Temple and Schur bounds for Fe₅ as a sulfide-bridged cubane with a dangling site

Sites 1, 2, 3 are Fe²⁺ (s = 2); sites 4, 5 are Fe³⁺ (s = 5/2). H = Σ J Sᵢ·Sⱼ over 7 bonds (model values, cm⁻¹):
J = 350 on 4–5
J = 150 on 1–4, 2–4, 3–4
J = 50 on 1–2, 1–3, 2–3
Bound E(S), the lowest energy of total spin S, and find the ground state's spin.

Bounds are rounded outwards (lower ones down, upper ones up), and the squared elements w and the terms of Schur's sum are rounded up. Errors and differences come from the printed numbers.

With S(…) summing spins, H is H₀ = 50 S₁·S₃ + 50 S(1,3)·S₂ + 150 S(1,2,3,5)·S₄ plus V = 200 S₄·S₅. If S(1,3), S(1,2,3) and S(1,2,3,5) have spins a, b and c, H₀ has Kambe's levels ε = 25 b(b+1) − 75 c(c+1) + 75 S(S+1) − 1106.25. Also 200 S₄·S₅ ≥ −200×(5/2)×(5/2 + 1) = −1750.

By Weyl, a sector's nth level is at least its nth ε − 1750; ρ is this bound for n = 2. Its first Kambe state has ⟨H⟩ = η ≥ E, where each bond of V adds J × projection factors × the dot product of the groups it joins. V's squared elements w to other states follow from 6j symbols, and only nonzero ones are listed. Temple gives E ≥ η − Σw/(ρ − η) if η < ρ. The Schur complement gives E ≥ L if L < ρ and Σ w/(ε − 1750 − L) ≤ η − L.

S = 6, 53 multiplets: (a, b, c) = (4, 6, 17/2) at ε = −2962.5, (3, 5, 15/2) at −1987.5, (4, 5, 15/2) at −1987.5, (4, 6, 15/2) at −1687.5, …
  η = −2962.5 + 200×(5/17)×(−95/4), between −4359.56 and −4359.55, and ρ = −3737.5.
  To (4, 6, 15/2) at −1687.5: w = 200²×2025/578 < 140139
  Temple: E ≥ −4359.56 − 140139/622.05 ≥ −4584.9.
  Schur: L = −4492.5 works, as 140139/1055 ≤ 132.84 ≤ 132.94.

S = 5, 70 multiplets: (a, b, c) = (3, 5, 15/2) at ε = −2887.5, (4, 5, 15/2) at −2887.5, (4, 6, 15/2) at −2587.5, (2, 4, 13/2) at −2012.5, …
  η = −2887.5 + 200×(1/3)×(−85/4) = −25825/6, between −4304.17 and −4304.16. The lowest ε is degenerate, so Weyl's E ≥ −4637.5 stands.

S = 4, 82 multiplets: (a, b, c) = (2, 4, 13/2) at ε = −2762.5, (3, 4, 13/2) at −2762.5, (4, 4, 13/2) at −2762.5, (3, 5, 13/2) at −2512.5, …
  η = −2762.5 + 200×(5/13)×(−75/4), between −4204.81 and −4204.8. The lowest ε is degenerate, so Weyl's E ≥ −4512.5 stands.

S = 3, 85 multiplets: (a, b, c) = (1, 3, 11/2) at ε = −2587.5, (2, 3, 11/2) at −2587.5, (3, 3, 11/2) at −2587.5, (4, 3, 11/2) at −2587.5, …
  η = −2587.5 + 200×(5/11)×(−65/4) = −89425/22, between −4064.78 and −4064.77. The lowest ε is degenerate, so Weyl's E ≥ −4337.5 stands.

Diagonalization certifies −4433.76 ≤ E(6) ≤ −4433.75. Errors from that upper end, relative to η − E ≈ −4359.55 + 4433.75 = 74.2, with Schur and Ritz keeping the lowest Kambe states exactly:
  Weyl: ≥ −4712.5 (376%)
  Temple: ≥ −4584.9 (204%)
  1 to 3 states: ≥ −4492.5 (79%), ≤ −4359.55 (100%)
  7 to 9 states: ≥ −4437.0 (4.4%), ≤ −4429.2 (6.1%)
  17 states: ≥ −4433.88 (0.18%), ≤ −4433.55 (0.27%)
Second-order perturbation theory, −4359.55 − 140139/1275 ≈ −4469.5, is too low by 48% of η − E.

For other spins Weyl gives E(2) ≥ −4112.5 from (0, 2, 9/2), E(1) ≥ −3837.5 from (1, 1, 7/2), E(7) ≥ −3662.5 from (4, 6, 17/2), and no less for the rest. That leaves S = 4, 5 and 6 open. With every sector diagonalized, E(6) ≤ −4433.75 and any other spin has E ≥ −4378.47, so 6 is lowest, by at least 55.28 cm⁻¹.